Local energies of the spin-½ Ising chain of linked triangles with a field along x

Each cell n ∈ ℤ has spins aₙ, bₙ and cₙ of length ½ (ħ = 1), and

H = Σₙ [aᶻₙbᶻₙ + bᶻₙcᶻₙ + aᶻₙcᶻₙ + 2 cᶻₙaᶻₙ₊₁ − 0.75 (aˣₙ + bˣₙ + cˣₙ)].

Bound the ground-state energy per cell, e, by Barta's inequality with Jastrow functions.

Bounds are rounded outwards (lower ones down, upper ones and ⟨H⟩ up), but a fraction's decimal after ≈ is rounded to the nearest. Gaps come from the printed bounds.

No off-diagonal element in the z basis is positive. The ground state is then nonnegative, so for any ψ > 0, e is an average of the local energy Hψ/ψ per cell over configurations, and at least its minimum. A pattern lists the sites in the order a₁, b₁, c₁, a₂, … and repeats.

For ψ = 1 the local energy is 0.125 on ↑↑↑, −1.875 on ↑↑↓, −0.875 on ↑↓↑, −0.375 on ↑↑↑↑↓↑ and −1.375 on ↑↑↑↓↑↓, and a search of all patterns finds nothing lower than −1.875.

For ψ = Πₙ u^(2 cᶻₙaᶻₙ₊₁), lowering aᶻₙ multiplies ψ by u^(−2cᶻₙ₋₁); lowering bᶻₙ, by 1; lowering cᶻₙ, by u^(−2aᶻₙ₊₁) (with the values before the move).

pattern | local energy | at u = 5/9
↑↑↑ | 0.875 − 0.75u⁻¹ | −0.4750
↑↑↓ | −1.125 − 0.75u | −1.5417
↑↓↑ | −0.125 − 0.75u⁻¹ | −1.4750
↑↑↑↑↑↓ | −0.125 − 0.375(u⁻¹ + u) | −1.0083
↑↑↓↑↓↑ | −0.625 − 0.375(u⁻¹ + u) | −1.5083

Each piece of the local energy depends on at most three consecutive spins, so a configuration is a path through overlapping words, and the lowest is a cycle. The table shows a few, including the lowest from a search of them all, the pattern ↑↑↓, so e ≥ −37/24 ≈ −1.5417.

For ψ = Πₙ u^(2 (aᶻₙbᶻₙ + bᶻₙcᶻₙ)) v^(2 aᶻₙcᶻₙ) w^(2 cᶻₙaᶻₙ₊₁), lowering aᶻₙ multiplies ψ by u^(−2bᶻₙ) v^(−2cᶻₙ) w^(−2cᶻₙ₋₁); lowering bᶻₙ, by u^(−2aᶻₙ − 2cᶻₙ); lowering cᶻₙ, by u^(−2bᶻₙ) v^(−2aᶻₙ) w^(−2aᶻₙ₊₁).

pattern | local energy | at u = 9/11, v = 10/13, w = 5/9
↑↑↑ | 1.25 − 0.375u⁻² − 0.75u⁻¹v⁻¹w⁻¹ | −1.4552
↑↑↓ | −1.125 − 0.375(u⁻¹vw + uvw) | −1.4520
↑↓↑ | 0.25 − 0.75uv⁻¹w⁻¹ − 0.375u² | −1.4369
↑↑↑↑↑↓ | 0.0625 − 0.1875(u⁻² + u⁻¹v⁻¹w⁻¹ + u⁻¹v⁻¹w + u⁻¹vw⁻¹ + uvw) | −1.3022
↑↑↑↑↓↑ | 0.75 − 0.1875(u⁻² + u²) − 0.375(u⁻¹v⁻¹w⁻¹ + uv⁻¹w⁻¹) | −1.4461

With words of four spins, the search finds no cycle below the pattern ↑↑↑, so e ≥ −3929/2700 ≈ −1.4552.

A matrix-product state of bond dimension 16 gives e ≤ −1.3814. Each row below optimizes one factor for every product of z components of its type and of even degree. Distances count places in the order above. The factors printed above were simplified, so a row of the same type can do better. A gap is the distance to −1.3814 as a fraction of |e| ≈ 1.3814.

products | factors | e ≥ | gap | some lowest patterns | ⟨H⟩ in ψ | time
pairs, distance ≤ 1 | 3 | −1.527 | 11% | ↑↓↓, ↓↓↑, ↑↑↓↓↓↑ | −1.276 | 0.01 s
pairs, distance ≤ 2 | 6 | −1.451 | 5.0% | ↑↑↑, ↑↓↑, ↑↓↓ | −1.366 | 0.02 s
pairs, distance ≤ 3 | 9 | −1.412 | 2.2% | ↑↓↓, ↓↑↑, ↓↓↑ | −1.3783 | 0.03 s
pairs, distance ≤ 4 | 12 | −1.405 | 1.7% | ↑↓↓, ↓↑↑, ↓↓↑ | −1.3791 | 0.1 s
pairs, distance ≤ 5 | 15 | −1.402 | 1.5% | ↑↓↓, ↓↑↑, ↓↓↑ | −1.3793 | 0.4 s
pairs, distance ≤ 6 | 18 | −1.400 | 1.3% | ↑↑↓↑↓↓, ↑↓↑↓↑↓, ↑↑↓↑↑↓↑↓↓↑↓↓ | not computed | 1 s
degree ≤ 4, distance ≤ 3 | 12 | −1.409 | 2.0% | ↑↑↓, ↑↓↓, ↑↑↑↓↓↓ | −1.3785 | 0.09 s
degree ≤ 4, distance ≤ 4 | 24 | −1.396 | 1.1% | ↑↑↑↓↓↓, ↑↓↑↓↑↓, ↑↑↑↓↓↓↑↓↑↓↑↓ | −1.38059 | 0.5 s

So local energies and that state give −1.396 ≤ e ≤ −1.3814. The lower bound comes from the optimized factors of the row “degree ≤ 4, distance ≤ 4”, by a separate certificate that is not printed. For comparison, locally translation-invariant density matrices on seven spins give e ≥ −1.3862 (0.3 s), a gap of 0.0048, which is 3.0 times narrower than the 0.0146 of local energies. Altogether, with those density matrices, −1.3862 ≤ e ≤ −1.3814.